Two-mode Dicke model of 2 + 1 qubits with a diamagnetic term and a direct dipole coupling

Qubits with Pauli matrices X, Y, Z form groups of N = 2 and 1, and Σₛ sums over group s. They couple to two untruncated modes through q = a + a†, q′ = b + b† and yₛ = ΣₛXᵢ/√Nₛ. In units of a's quantum,
H = a†a + 2.25b†b + 0.75Σ₁Zᵢ + 2Σ₂Zᵢ + 0.25q² + 0.3qy₁ + 0.25qy₂ − 0.2q′y₁ + 0.6q′y₂ − 0.1y₁².
Enclose the ground energy E over all spin sectors, and ⟨q²⟩.

Bounds and percentage ranges are rounded outwards (lower ends down, upper ends up), and product states' energies are rounded up. Gaps and percentage errors come from the printed numbers.

With |A|² = A†A, a†a = |a − a†|²/4 + q²/4 − 1/2, so the commuting coordinates x = (q, q′, y₁, y₂) have the potential xᵀKx/4, with K = [2, 0, 0.6, 0.5; 0, 2.25, −0.4, 1.2; 0.6, −0.4, −0.4, 0; 0.5, 1.2, 0, 0]. The qubits' splittings are Δ = 1.5, 4. If each group were an oscillator (Holstein–Primakoff), the squared frequencies would be the eigenvalues of diag(1, 2.25, 1.5, 4)(K + diag(0, 0, 1.5, 4)), so z⁴ − 24.7125z³ + 146.138125z² − 290.046z + 166.585275 = 0 and z ≈ 0.985, 2.30, 4.28, 17.1. The unrounded roots estimate E as (Σ√z − 8.75)/2 − 3.5 ≈ −3.5150. A product state with ⟨X⟩ = 0, 0, and each mode in its best Gaussian state, gives E ≤ −3.3928. Ritz's method on 2976 permutation-symmetric states about it gives E ≤ −3.5005, a gain of C ≈ 0.108.

From below, subtract |A|²/4 for one operator A on each mode and each qubit, as if the ground state were a Gaussian in x.
For a: A = (a − a†) + 1.377q − 0.009q′ + 0.217y₁ + 0.095y₂. Its commutator leaves (1.377 − 1)/2 = 0.1885.
For b: A = 1.5(b − b†) − 0.014q + 1.443q′ − 0.171y₁ + 0.296y₂. Its commutator leaves (2.1645 − 2.25)/2 = −0.04275.
For a qubit of group 1: A = −icY + 1.333(X − y₁/√2) + (0.259q − 0.136q′ + 1.138y₁ + 0.006y₂)/√2. Its own X has the weight 1.333 + (1.138 − 1.333)/2 = 1.2355, so c = 1.5/1.2355 ≈ 1.2141 makes the commutator supply 0.75Z. In the sum over the group, Σ(X − y/√N)² = N − y² and its cross terms cancel, so the group costs 2(c² + 1.333²)/4 ≤ 1.6255.
For the single qubit: A = −icY + 0.183q + 0.382q′ + 0.011y₁ + 2.023y₂, with c = 4/2.023. Adding 2.049²(y₂² − 1)/4 = 0 makes its cost (c² + 2.049²)/4 ≤ 2.027.
Let W's rows be the linear forms in x that end each A. What is left of K is
K + diag(0, 0, 1.333², 2.049²) − WᵀW = [0.003105, −0.002087, 0.002042, 0.001566; −0.002087, 0.00325, −0.000728, 0.001757; 0.002042, −0.000728, 0.005394, 0.00092; 0.001566, 0.001757, 0.00092, 0.009195].
That is positive semidefinite, with the nonzero pivots 0.0031, 0.0018, 0.0038, 0.0038, so E ≥ 0.1885 − 0.04275 − 1.6255 − 2.027 = −3.50675.

With more digits, and with parts of W left out:
restriction | lower bound | gap/C | time
no x in the modes' A (adiabatic) | −5.229 | 16 | 40 ms
W diagonal | −4.455 | 8.8 | 20 ms
no q or q′ in the qubits' A | −3.656 | 1.4 | 20 ms
no y in the modes' A | −3.581 | 0.75 | 20 ms
no restriction | −3.5019 | 0.013 | 10 ms
The oscillator estimate is too low by 12% to 14% of C.

Re-optimized squares give H + 0.05q² ≥ −3.4651 and H − 0.05q² ≥ −3.541. Subtracting E ≤ −3.5005 and dividing shows 0.708 ≤ ⟨q²⟩ ≤ 0.81 in the ground state, where a's vacuum has 1.

With one thing changed, and C taken afresh in each row:
change | product state's energy (⟨X⟩ = 0) | oscillator estimate | E | gap/C
mode–qubit couplings × 0.25 | −3.3928932 | −3.4073161 | [−3.4025884, −3.4025788] | 9.9e-4
× 0.5 | −3.392893 | −3.427708 | [−3.421867, −3.421772] | 0.0033
× 0.75 | −3.39289 | −3.46290 | [−3.45463, −3.45418] | 0.0073
× 1.5 | −3.3928 | −3.6892 | [−3.6471, −3.6392] | 0.032
× 2 | −3.392 | −4.118 | [−3.882, −3.851] | 0.068
each N × 4 | −13.89289 | −14.01503 | [−14.01116, −14.01062] | 0.0046
each N × 20 | −69.89289 | −70.01503 | [−70.01422, −70.01408] | 0.0012